Ising model on the honeycomb lattice, with J₁, J₂, J₃, J₅, J₆ and h

The infinite honeycomb lattice consists of the integer points (x, y) with x − y not divisible by 3, with metric R² = x² + xy + y². Each site has a spin σ = ±1, and H = Σ J σᵢσⱼ − Σ h σᵢ, counting each pair once, with couplings labelled by symmetry class.

class | R² | example | pairs per site
1 | 1 | (1,0) to (0,1) | 3/2
2 | 3 | (2,0) to (0,1) | 3
3 | 4 | (−1,0) to (1,0) | 3/2
5 | 9 | (−2,0) to (1,0) | 3
6 | 12 | (−2,0) to (0,2) | 3

Bound the ground-state energy per site, E₀, for (J₁, J₂, J₃, J₅, J₆, h) = (8, 3, 9, 3, 7, 106), (−4, 2, 1, 2, 1, 1), (3, 3, 1, 1, 2, 10), (5, 1, 1, 1, 1, 35) and (4, −1, 1, −1, 3, 11).

With spatial averages M = ⟨σ⟩ and C = ⟨σᵢσⱼ⟩, the energy per site is E = (3/2)J₁C₁ + 3J₂C₂ + (3/2)J₃C₃ + 3J₅C₅ + 3J₆C₆ − hM. An inequality that holds in every state of a small cluster can be averaged over all the cluster's symmetry images. That makes it a linear constraint on these moments in any configuration, periodic or not. Below, a, b, c, … are the values on a cluster's sites, in order, and brackets give the classes of their pairs. Each step adds a constraint that the last optimum violates, and minimizes E again. The steps were picked from a wider search, with the final certificate known.

For (8, 3, 9, 3, 7, 106), E = −106M + 12C₁ + 9C₂ + (27/2)C₃ + 9C₅ + 21C₆. Term by term, E ≥ −341/2 at the moments (M, C₁, C₂, C₃, C₅, C₆) = (1, −1, −1, −1, −1, −1).
On the pair a (−2,0), b (0,2) [in class 6], L₁ = ⟨(1−a)(1−b)⟩ = 1 − 2M + C₆ ≥ 0. It was −2 at the last optimum; now linear programming gives E ≥ −257/2 at (1, −1, −1, −1, −1, 1).
On (−1,0), (1,0) [in class 3], L₂ = ⟨(1−a)(1−b)⟩ = 1 − 2M + C₃ ≥ 0. It was −2; now E ≥ −203/2 at (1, −1, −1, 1, −1, 1).
On (1,0), (0,1) [in class 1], L₃ = ⟨(1−a)(1−b)⟩ = 1 − 2M + C₁ ≥ 0. It was −2; now E ≥ −155/2 at (1, 1, −1, 1, −1, 1).
On (−2,0), (1,0) [in class 5], L₄ = ⟨(1−a)(1−b)⟩ = 1 − 2M + C₅ ≥ 0. It was −2; now E ≥ −129/2 at (0, −1, −1, −1, −1, −1).
On the equilateral triangle a (2,−2), b (−2,0), c (0,2) [all pairs in class 6], ⟨(a+b+c)²⟩ = 3 + 6C₆ ≥ 1, as the sum is odd, so L₅ = 1 + 3C₆ ≥ 0. It was −2; now E ≥ −377/6 at (1/3, −1/3, −1, −1/3, −1/3, −1/3).
On (2,0), (0,1) [in class 2], L₆ = ⟨(1−a)(1−b)⟩ = 1 − 2M + C₂ ≥ 0. It was −2/3; now E ≥ −341/6 at (1/3, −1/3, −1/3, −1/3, −1/3, −1/3).
On the centred triangle a (3,−2), b (−1,0), c (1,0), d (1,2) [ac, bc, cd in class 3; ab, ad, bd in 6], ⟨(a+b+c+d−1)²⟩ = 5 − 8M + 6C₃ + 6C₆ ≥ 1, so L₇ = 2 − 4M + 3C₃ + 3C₆ ≥ 0. It was −4/3; now E ≥ −53 at (1/2, 0, 0, 0, 0, 0).
On a (3,−2), b (−1,0), c (1,0), d (0,1), e (1,2) [cd in 1; bd, de in 2; ac, bc, ce in 3; ad in 5; ab, ae, be in 6], ⟨(a+b+c+d+e−2)²⟩ = 9 − 20M + 2C₁ + 4C₂ + 6C₃ + 2C₅ + 6C₆ ≥ 1, so L₈ = 4 − 10M + C₁ + 2C₂ + 3C₃ + C₅ + 3C₆ ≥ 0. It was −1; now E ≥ −507/10 at (3/5, 1/5, 1/5, 1/5, 1/5, 1/5).
On a (3,−2), b (−1,0), c (1,0), d (2,0), e (0,1), f (1,2) [cd, ce in 1; ad, be, de, df, ef in 2; ac, bc, cf in 3; ae, bd in 5; ab, af, bf in 6], ⟨(a+b+c+d+e+f−3)²⟩ = 15 − 36M + 4C₁ + 10C₂ + 6C₃ + 4C₅ + 6C₆ ≥ 1, so L₉ = 7 − 18M + 2C₁ + 5C₂ + 3C₃ + 2C₅ + 3C₆ ≥ 0. It was −4/5; now E ≥ −1283/26 at (7/13, 1/13, 5/13, 1/13, 1/13, 1/13).
The certificate is E + 1283/26 = (393/26)L₁ + (99/13)L₂ + (217/26)L₃ + (139/26)L₄ + (7/26)L₈ + (22/13)L₉, in which no term is negative. From above, a search of periodic cells suggests σ = −1 only where 2x − 5y ≡ 1, 2, 10, 13, 29, 32 mod 39 (26-site √13×√13 cell). Per cell 18 of 39, 24 of 78, 18 of 39, 36 of 78 and 36 of 78 pairs are antiparallel, which matches the optimum, so E₀ = −1283/26.
Relative to the ordering energy (a uniformly random configuration’s energy minus this one’s), 1283/26, the gap went 246%, 160%, 106%, 57%, 31%, 27%, 15%, 7.4%, 2.7%, 0, and dropping one constraint reopens it to 41% (L₁), 21% (L₂), 33% (L₃), 21% (L₄), 0.11% (L₈) or 2.7% (L₉). The simpler choice of σ = −1 only where x − 2y ≡ 0 mod 7 (14-site √7×√7 cell) has moments (5/7, 3/7, 3/7, 3/7, 3/7, 3/7), so the certificate's nonzero terms are L₈ = 8/7 and L₉ = 4/7, and it lies (7/26)·(8/7) + (22/13)·(4/7) = 116/91 above the lower bound.

For (−4, 2, 1, 2, 1, 1), E = −M − 6C₁ + 6C₂ + (3/2)C₃ + 6C₅ + 3C₆. With L₁ to L₉, E ≥ −20 at (−1/2, 1, −1, −1, −1, −1/3).
On (1,0), (2,0), (0,1) [ab, ac in 1; bc in 2], (b+c−a)² ≥ 1 gives L₁₀ = 1 − 2C₁ + C₂ ≥ 0. It was −2; now E ≥ −14 at (−1/2, 0, −1, −1, −1, −1/3).
On (0,1), (3,1), (0,4) [all pairs in class 5], (a+b+c)² ≥ 1 gives L₁₁ = 1 + 3C₅ ≥ 0. It was −2; now E ≥ −10 at (−1/2, 0, −1, −1, −1/3, −1/3).
On (2,0), (0,1), (1,2) [all pairs in class 2], (a+b+c)² ≥ 1 gives L₁₂ = 1 + 3C₂ ≥ 0. It was −2; now E ≥ −8 at (−1/2, 1/3, −1/3, −1, −1/3, −1/3).
On (−1,0), (1,0), (1,2) [ab, bc in 3; ac in 6], (a+b+c)² ≥ 1 gives L₁₃ = 1 + 2C₃ + C₆ ≥ 0. It was −4/3; now E ≥ −15/2 at (0, 1/3, −1/3, −1/3, −1/3, −1/3).
On a (0,−1), b (−2,0), c (1,0), d (−3,2), e (0,2) [ab, ac, bd, ce in 2; ad, ae, bc, de in 5; be, cd in 6], ⟨(a+b+c+d+e)²⟩ = 5 + 8C₂ + 8C₅ + 4C₆ ≥ 1, so L₁₄ = 1 + 2C₂ + 2C₅ + C₆ ≥ 0. It was −2/3; now E ≥ −13/2 at (0, 1/2, 0, −1/3, −1/3, −1/3).
On a (−1,0), b (1,0), c (0,1), d (−3,2), e (0,2) [bc, ce in 1; ac, be in 2; ab, ad in 3; ae, cd in a further class 4, with R² = 7; de in 5; bd in 6], ⟨(a+b−c+d+e)²⟩ = 5 − 4C₁ + 4C₃ + 2C₅ + 2C₆ ≥ 1, so L₁₅ = 2 − 2C₁ + 2C₃ + C₅ + C₆ ≥ 0. It was −1/3; now E ≥ −51/8 at (1/8, 1/2, 0, −1/6, −1/3, −1/3).
On the regular hexagon a (2,0), b (0,1), c (3,1), d (−1,3), e (2,3), f (0,4) [ab, ac, bd, ce, df, ef in 2; ad, ae, bc, bf, cf, de in 5; af, be, cd in 6], ⟨(a+b+c+d+e+f−1)²⟩ = 7 − 12M + 12C₂ + 12C₅ + 6C₆ ≥ 1, so L₁₆ = 1 − 2M + 2C₂ + 2C₅ + C₆ ≥ 0. It was −1/4; now E ≥ −25/4 at (0, 1/2, 0, −1/6, −1/3, −1/3).
The certificate is E + 25/4 = (1/8)L₅ + (9/4)L₁₀ + (1/2)L₁₁ + (11/8)L₁₄ + (3/4)L₁₅ + (1/2)L₁₆. Take σ = −1 only where 4x − y ≡ 1, 2, 5, 7, 10, 11, 16, 20 mod 24 (16-site cell). Per cell 6 of 24, 24 of 48, 14 of 24, 32 of 48 and 32 of 48 pairs are antiparallel, which matches the optimum, so E₀ = −25/4.
Relative to the ordering energy, 25/4, the gap went 220%, 124%, 60%, 28%, 20%, 4.0%, 2.0%, 0, and dropping one constraint reopens it to 4.0% (L₅), 44% (L₁₀), 16% (L₁₁), 15% (L₁₄), 4.0% (L₁₅) or 2.0% (L₁₆). For general couplings the multipliers are (8J₆ − J₁ − 4J₂ − 3J₃)/8 on L₅, (−3J₁ − 3J₃)/4 on L₁₀, (4J₅ − J₁ − 4J₂ − 2J₃)/4 on L₁₁, (3J₁ + 12J₂ + 3J₃ − 4h)/8 on L₁₄, 3J₃/4 on L₁₅ and h/2 on L₁₆. Varying J₅ alone, the proof holds for J₅ ≥ 3/2.

For (3, 3, 1, 1, 2, 10), E = −10M + (9/2)C₁ + 9C₂ + (3/2)C₃ + 3C₅ + 6C₆. With L₁ to L₁₆, E ≥ −10 at (0, −1, −1/3, −1/3, 0, −1/3).
On the regular hexagon a (1,0), b (2,0), c (0,1), d (2,1), e (0,2), f (1,2) [ab, ac, bd, ce, df, ef in 1; ad, ae, bc, bf, cf, de in 2; af, be, cd in 3], ⟨(a+b+c+d+e+f−1)²⟩ = 7 − 12M + 12C₁ + 12C₂ + 6C₃ ≥ 1, so L₁₇ = 1 − 2M + 2C₁ + 2C₂ + C₃ ≥ 0. It was −2; now E ≥ −22/3 at (1/3, −1/3, −1/3, 1, 1/3, −1/3).
On a (2,−2), b (−2,0), c (1,0), d (0,2) [ac, cd in 2; bc in 5; ab, ad, bd in 6], ⟨(a+b+c+d−1)²⟩ = 5 − 8M + 4C₂ + 2C₅ + 6C₆ ≥ 1, so L₁₈ = 2 − 4M + 2C₂ + C₅ + 3C₆ ≥ 0. It was −2/3; now E ≥ −61/9 at (1/9, −5/9, −1/3, 1, 1/9, −1/3).
On the sites of L₇, ⟨(a+b−c+d−1)²⟩ = 5 − 4M − 6C₃ + 6C₆ ≥ 1, so L₁₉ = 2 − 2M − 3C₃ + 3C₆ ≥ 0. It was −20/9; now E ≥ −56/9 at (1/9, −5/27, −1/3, 7/27, 1/9, −1/3).
On a (3,−2), b (1,−1), c (−1,0), d (2,0), e (0,1), f (1,2) [ab, ad, bc, bd, be, ce, de, df, ef in 2; ae, bf, cd in 5; ac, af, cf in 6], ⟨(a+b+c+d+e+f−1)²⟩ = 7 − 12M + 18C₂ + 6C₅ + 6C₆ ≥ 1, so L₂₀ = 1 − 2M + 3C₂ + C₅ + C₆ ≥ 0. It was −4/9; now E ≥ −6 at (1/5, −1/3, −1/15, 1/5, −1/15, −1/3).
The certificate is E + 6 = (3/4)L₅ + L₁₆ + (9/4)L₁₇ + (1/2)L₁₈ + (1/4)L₁₉ + (1/2)L₂₀. Take σ = −1 only where 4x − y ≡ 1, 5, 7, 14 mod 15 (10-site cell). Per cell 10 of 15, 16 of 30, 6 of 15, 16 of 30 and 20 of 30 pairs are antiparallel, which matches the optimum, so E₀ = −6.
Relative to the ordering energy, 6, the gap went 67%, 22%, 13%, 3.7%, 0, and dropping one constraint reopens it to 13% (L₅), 5.6% (L₁₆), 50% (L₁₇), 2.3% (L₁₈), 7.4% (L₁₉) or 3.7% (L₂₀). As C₃ = 1/5 + (2/15)L₅ − (1/15)L₁₆ + (4/15)L₁₈ − (1/3)L₁₉ − (2/15)L₂₀, any configuration within ε of E₀ has 1/5 − (4/3)ε ≤ C₃ ≤ 1/5 + (8/15)ε.

For (5, 1, 1, 1, 1, 35), E = −35M + (15/2)C₁ + 3C₂ + (3/2)C₃ + 3C₅ + 3C₆. With L₁ to L₂₀, E ≥ −52/3 at (2/3, 1/3, 1/3, 1/3, 1/3, 1/3).
On a (3,−2), b (1,−1), c (−1,0), d (1,0), e (2,0), f (0,1), g (1,2) [bd, de, df in 1; ab, ae, bc, be, bf, cf, ef, eg, fg in 2; ad, cd, dg in 3; af, bg, ce in 5; ac, ag, cg in 6], ⟨(a+b+c+d+e+f+g−4)²⟩ = 23 − 56M + 6C₁ + 18C₂ + 6C₃ + 6C₅ + 6C₆ ≥ 1, so L₂₁ = 11 − 28M + 3C₁ + 9C₂ + 3C₃ + 3C₅ + 3C₆ ≥ 0. It was −2/3; now E ≥ −121/7 at (5/7, 3/7, 3/7, 3/7, 3/7, 3/7).
The certificate is E + 121/7 = (39/14)L₁ + (9/7)L₂ + (51/7)L₃ + (39/14)L₄ + (33/14)L₆ + (1/14)L₂₁. Take σ = −1 only where x − 2y ≡ 0 mod 7 (14-site √7×√7 cell). Per cell 6 of 21, 12 of 42, 6 of 21, 12 of 42 and 12 of 42 pairs are antiparallel, which matches the optimum, so E₀ = −121/7.
Relative to the ordering energy, 121/7, the gap went 0.28%, 0, and dropping one constraint reopens it to 2.7% (L₁), 9.9% (L₂), 71% (L₃), 21% (L₄), 3.4% (L₆) or 0.28% (L₂₁). The simpler choice of σ = +1 everywhere has moments (1, 1, 1, 1, 1, 1), so the certificate's nonzero term is L₂₁ = 4, and it lies (1/14)·4 = 2/7 above the lower bound.

For (4, −1, 1, −1, 3, 11), E = −11M + 6C₁ − 3C₂ + (3/2)C₃ − 3C₅ + 9C₆. With L₁ to L₂₁, E ≥ −31/2 at (0, −1, 1, −1/3, 1, −1/3).
On the sites of L₂₁, ⟨(b+d+e+f−a−c−g)²⟩ = 7 + 6C₁ − 6C₂ − 6C₃ − 6C₅ + 6C₆ ≥ 1, so L₂₂ = 1 + C₁ − C₂ − C₃ − C₅ + C₆ ≥ 0. It was −2; now E ≥ −131/14 at (1/7, −5/7, 3/7, −1/7, −1/3, −1/3).
On a (3,−1), b (1,0), c (2,0), d (−1,1), e (0,1), f (2,1), g (0,2), k (1,2), l (1,3), add these lines, whose means follow the arrows:
  −(b + f + g) − 2(c + e + k) − 3(a + d + l) → −18M
  3(ac + de + kl) + bc + be + cf + eg + fk + gk → 15C₁
  −2(ce + ck + ek) → −6C₂
  −(bk + cg + ef) → −3C₃
  3(ad + al + dl) → 9C₆
Over 2⁹ states the least sum is −15, so L₂₃ = 5 − 6M + 5C₁ − 2C₂ − C₃ + 3C₆ ≥ 0. It was −8/7; now E ≥ −55/6 at (1/3, −1/3, 1/9, 1/9, 1/9, −1/3).
The certificate is E + 55/6 = (11/6)L₃ + (1/3)L₅ + (3/2)L₇ + (1/6)L₁₇ + 3L₂₂ + (1/6)L₂₃. Take σ = −1 only at (0,−1), (2,0), (0,1), (1,3), with periods (3,−3), (3,3) (12-site cell). Per cell 12 of 18, 16 of 36, 8 of 18, 16 of 36 and 24 of 36 pairs are antiparallel, which matches the optimum, so E₀ = −55/6.
Relative to the ordering energy, 55/6, the gap went 69%, 2.1%, 0, and dropping one constraint reopens it to 1.3% (L₃), 17% (L₇), 3.6% (L₁₇), 35% (L₂₂) or 2.1% (L₂₃). Dropping just L₅ costs nothing. For general couplings the multipliers are (17J₂ + 7h − 12J₁ − 14J₃ − 13J₅)/6 on L₃, (8J₂ + 2J₅ + 6J₆ + h − 3J₁ − 5J₃)/6 on L₅, (J₃ − J₂ − J₅)/2 on L₇, (3J₁ + 4J₂ + 2J₃ − 2J₅ − h)/6 on L₁₇, −3J₅ on L₂₂ and (3J₁ − 5J₂ + 2J₃ + 7J₅ − h)/6 on L₂₃. Varying h alone, the proof holds for 66/7 ≤ h ≤ 12.

The searches whose results were kept took 1 s.